Delsarte–Yudin and Cohn–Woo three-point bounds for 48 axes on ℝP¹¹ with the Gaussian core exp(−6r²)

N = 48 undirected axes in ℝ¹² act as classical particles. Two at an angle θ have the distance r = sin θ. The energy E sums exp(−6r²) over all 1128 pairs, and E₀ is its minimum.

Bounds are rounded outwards (lower ones down, upper ones up). The percentages that pairs and triples leave or close come from the printed bounds.

With t = cos²θ, a pair has f(t) = exp(6t − 6). The zonal polynomials of ℝP¹¹ are P₁ = (12t − 1)/11, P₂ = (224t² − 84t + 3)/143, P₃ = (384t³ − 288t² + 48t − 1)/143, P₄ = (12672t⁴ − 14784t³ + 5040t² − 504t + 7)/2431, … By the addition theorem, each structure factor S_k = 1 + (1/24) Σ_pairs P_k(t) is a sum of squares. For h = Σ c_k P_k,
E = 1152 c₀ − 24 h(1) + Σ_pairs (f − h) + 24 Σ_(k≥1) c_k S_k,
so E₀ ≥ 1152 c₀ − 24 h(1) if h ≤ f and c₁, c₂, … ≥ 0.

Where should h touch f? The uniform moments are ⟨t^j⟩ = 1/12, 1/56, … If S₁ to S_m vanished, a particle's 47 partners would have Σ t^j = 48⟨t^j⟩ − 1 = 3, −1/7, … up to j = m. Rule m, the Gauss or Radau quadrature for these sums, puts w partners at each root t of a polynomial. As f's derivatives are nonnegative, its Hermite interpolant there is an h ≤ f. Each has c_k ≥ 0, and proves E₀ ≥ 24 Σ w f. The last column is the rule's own 1 + Σ w P_(m+1)(t), which no real configuration can make negative. All entries are calculated from the unrounded t and w.
m | polynomial | t (w) | f(t) | lower bound | S_(m+1)
1 | 47t − 3 | 0.064 (47) | 0.003635 | 4.1007 | 0.52
At m = 2, the rule has a root outside (0, 1). Rule 1 has S₃ = 1.3, S₄ = 0.84, S₅ = 1.1, S₆ = 0.98, S₇ = 1.0, and nothing negative up to k = 12, so by duality those degrees add nothing.

The tangent at t = 0.06 is, to 7 decimals,
h = 0.0035529 + 0.0213172(t − 0.06)
= 0.0022738 + 0.0213172t
= 0.0040503 + 0.0195408 P₁.
Here f − h = (t − 0.06)² f⁽²⁾(ξ)/2 ≥ 0, h(1) = 0.023591 and E₀ ≥ 4.099.

Rule 1 needs equiangular axes with Σ_z (x·z)(z·y) = 4 x·y. Among the 46 triangles on a pair, positive minus negative products of cosines would number 2/√t = 7.9162, so 26.9581 would be positive, which isn't an integer. About one particle, each of its partners would see others at azimuthal cosines 0.202 (×26.958), −0.338 (×19.042), so (from the unrounded values) their structure factors on S¹⁰ would start 0, 0, 0.63, 0.5, 1.36, 1.32.

For three distinct particles x, y, z let u = x·y, v = x·z, p = y·z − uv and q = (1 − u²)(1 − v²). The zonal polynomials of the azimuths about x become Q₀ = 1, Q₁ = p, Q₂ = (11p² − q)/10, Q₃ = (13p³ − 3pq)/10, Q₄ = (65p⁴ − 26p²q + q²)/40, Q₅ = (17p⁵ − 10p³q + pq²)/8, … Averaged over triples, for i, j of the parity of k, M_k[i, j] = 46⟨u^i v^j Q_k⟩ + ⟨u^(i+j) (1 − u²)^k⟩ is positive semidefinite, by the same addition theorem, and the Gram determinant requires q ≥ p². A semidefinite program adds this up to total degree D, and interval arithmetic verifies its bound (D = 20 lost precision and is left out).
D | moments | nearest shells t (w) with w > 0.06, uncertified | lower bound | seconds
8 | 14 | 0.06 (47) | no gain | 0.1
12 | 33 | 0.06 (47) | no gain | 0.4
16 | 63 | 0.06 (47) | no gain | 0.95

The best of 1000 numerical descents has, numerically, 48 inequivalent sites, with t from 0 to 0.135. Its verified energy gives 4.1007 ≤ E₀ ≤ 4.1557. Random positions average 6.318, so the correlation energy (the amount that the upper bound saves) is 2.162. Pairs alone leave 2.5% of the correlation energy. Triples close 0% of that at D = 8, 0% at D = 12 and 0% at D = 16, leaving 2.5%.